Squares of spin sums for a Heisenberg magnet on a graph of five sites and seven bonds

Site i has spin sᵢ and spin vector Sᵢ (ħ = 1). Enclose the lowest eigenvalue E₀ of
  (a) H = S₁·S₂ + S₁·S₃ + 4S₂·S₃ + S₂·S₄ + S₂·S₅ + S₃·S₄ + S₃·S₅, with all spins 7/2
  (b) H = 4S₁·S₂ + 4S₁·S₃ + 5S₂·S₃ + 4S₂·S₄ + 4S₂·S₅ + 4S₃·S₄ + 4S₃·S₅, with spin 5/2 on sites 1, 4 and 5; 2 on sites 2 and 3

Percentages come from the printed numbers, and those for product states are rounded up.

(a) Each Sᵢ² is a number, so any diagonal may be added to the matrix of couplings. The diagonal (2/3, 4, 4, 2/3, 1) makes it positive semidefinite:
  2H + (2/3)S₁² + 4S₂² + 4S₃² + (2/3)S₄² + S₅² = (S₂ + S₃ + S₅)² + (1/6)(2S₁ + 3S₂ + 3S₃)² + (1/6)(3S₂ + 3S₃ + 2S₄)².
So E₀ ≥ −[(2/3)·(63/4) + 4·(63/4) + 4·(63/4) + (2/3)·(63/4) + 63/4]/2 = −651/8 = −81.375. Not every square can vanish:
  (S₂ + S₃ + S₅)² ≥ 3/4, as its spin is at least 1/2.
  (2S₁ + 3S₂ + 3S₃)² ≥ 9. With A = S₁ and B = S₂ + S₃ it equals 6(A + B)² − 2A² + 3B², which is least when A + B, A and B have the spins 3/2, 7/2 and 2.
  (3S₂ + 3S₃ + 2S₄)² ≥ 9. With A = S₂ + S₃ and B = S₄ it equals 6(A + B)² + 3A² − 2B², which is least when the spins are 3/2, 2 and 7/2.
This adds [3/4 + (1/6)·9 + (1/6)·9]/2, and E₀ ≥ −159/2 = −79.5.

For an upper bound, take coherent spins in a plane, with sites 1 to 5 at 0°, 240°, 120°, 0°, 0°. Each bond gives its coupling times sᵢsⱼ times a cosine. Leaving out any zeros, ⟨H⟩ = (49/4)·(−1/2) + (49/4)·(−1/2) + 49·(−1/2) + (49/4)·(−1/2) + (49/4)·(−1/2) + (49/4)·(−1/2) + (49/4)·(−1/2) = −245/4 = −61.25. For classical vectors of lengths sᵢ the same identity gives H ≥ −1519/24, so no product state is more than 3.4% deeper.

To do better, take the state with
  the singlet S₂·S₃ = −63/4
  S₁ᶻ = S₄ᶻ = S₅ᶻ = 7/2
A bond between separate factors of the state gives ⟨Sᵢᶻ⟩⟨Sⱼᶻ⟩. This gives ⟨H⟩ = 4·(−63/4) = −63.

Hence −79.5 ≤ E₀ ≤ −63, a gap of 26% of the trial energy's depth below the spectrum's mean (at 0). Numerically (uncertified) E₀ ≈ −74.0000, so the upper bound has 67% of the slack.

(b) The diagonal (7, 9, 9, 7, 7) makes the couplings positive semidefinite:
  2H + 7S₁² + 9S₂² + 9S₃² + 7S₄² + 7S₅² = (1/7)(7S₁ + 4S₂ + 4S₃)² + (1/7)(4S₂ + 4S₃ + 7S₄)² + (1/7)(4S₂ + 4S₃ + 7S₅)² + (1/105)(15S₂ − 13S₃)² + (8/15)S₃².
So E₀ ≥ −[7·(35/4) + 9·6 + 9·6 + 7·(35/4) + 7·(35/4)]/2 = −1167/8 = −145.875. Also
  (7S₁ + 4S₂ + 4S₃)² ≥ 195/4. With A = S₁ and B = S₂ + S₃ it equals 28(A + B)² + 21A² − 12B², which is least when the spins are 3/2, 5/2 and 4.
  (4S₂ + 4S₃ + 7S₄)² ≥ 195/4. With A = S₂ + S₃ and B = S₄ it equals 28(A + B)² − 12A² + 21B², which is least when the spins are 3/2, 4 and 5/2.
  (4S₂ + 4S₃ + 7S₅)² ≥ 195/4. With A = S₂ + S₃ and B = S₅ it equals 28(A + B)² − 12A² + 21B², which is least when the spins are 3/2, 4 and 5/2.
  (15S₂ − 13S₃)² ≥ 804. With A = S₂ and B = S₃ it equals −195(A + B)² + 420A² + 364B², which is least when the spins are 4, 2 and 2.
  S₃² ≥ 6, as its spin is at least 2.
This adds [(1/7)·(195/4) + (1/7)·(195/4) + (1/7)·(195/4) + (1/105)·804 + (8/15)·6]/2, and E₀ ≥ −130.

For an upper bound, take coherent spins in a plane, with sites 1 to 5 at 0°, 180°, 180°, 0°, 0°. Then ⟨H⟩ = 20·(−1) + 20·(−1) + 20 + 20·(−1) + 20·(−1) + 20·(−1) + 20·(−1) = −100. For classical vectors the same identity gives H ≥ −813/8, so no product state is more than 1.7% deeper.

To do better, take the state with
  S₁ + S₄ + S₅ (spin 15/2) and S₂ + S₃ (spin 4) coupled to spin 7/2 up, with scalar product −34 and ⟨S₁ᶻ⟩ = ⟨S₄ᶻ⟩ = ⟨S₅ᶻ⟩ = 119/54, ⟨S₂ᶻ⟩ = ⟨S₃ᶻ⟩ = −14/9
In a group of sites at its largest spin p, Sᵢ acts as sᵢ/p times the group's spin, and an inner bond gives sᵢsⱼ. The moments follow from a rule: if spins p and q are coupled to total spin S with Sᶻ = S, the first has the mean z component [S(S+1) + p(p+1) − q(q+1)]/(2S + 2). This gives ⟨H⟩ = 4·(−17/3) + 4·(−17/3) + 5·4 + 4·(−17/3) + 4·(−17/3) + 4·(−17/3) + 4·(−17/3) = −116.

Hence −130 ≤ E₀ ≤ −116, a gap of 12% of the trial energy's depth below the spectrum's mean (at 0). Numerically E₀ ≈ −116.0000, so the lower bound has all of the slack.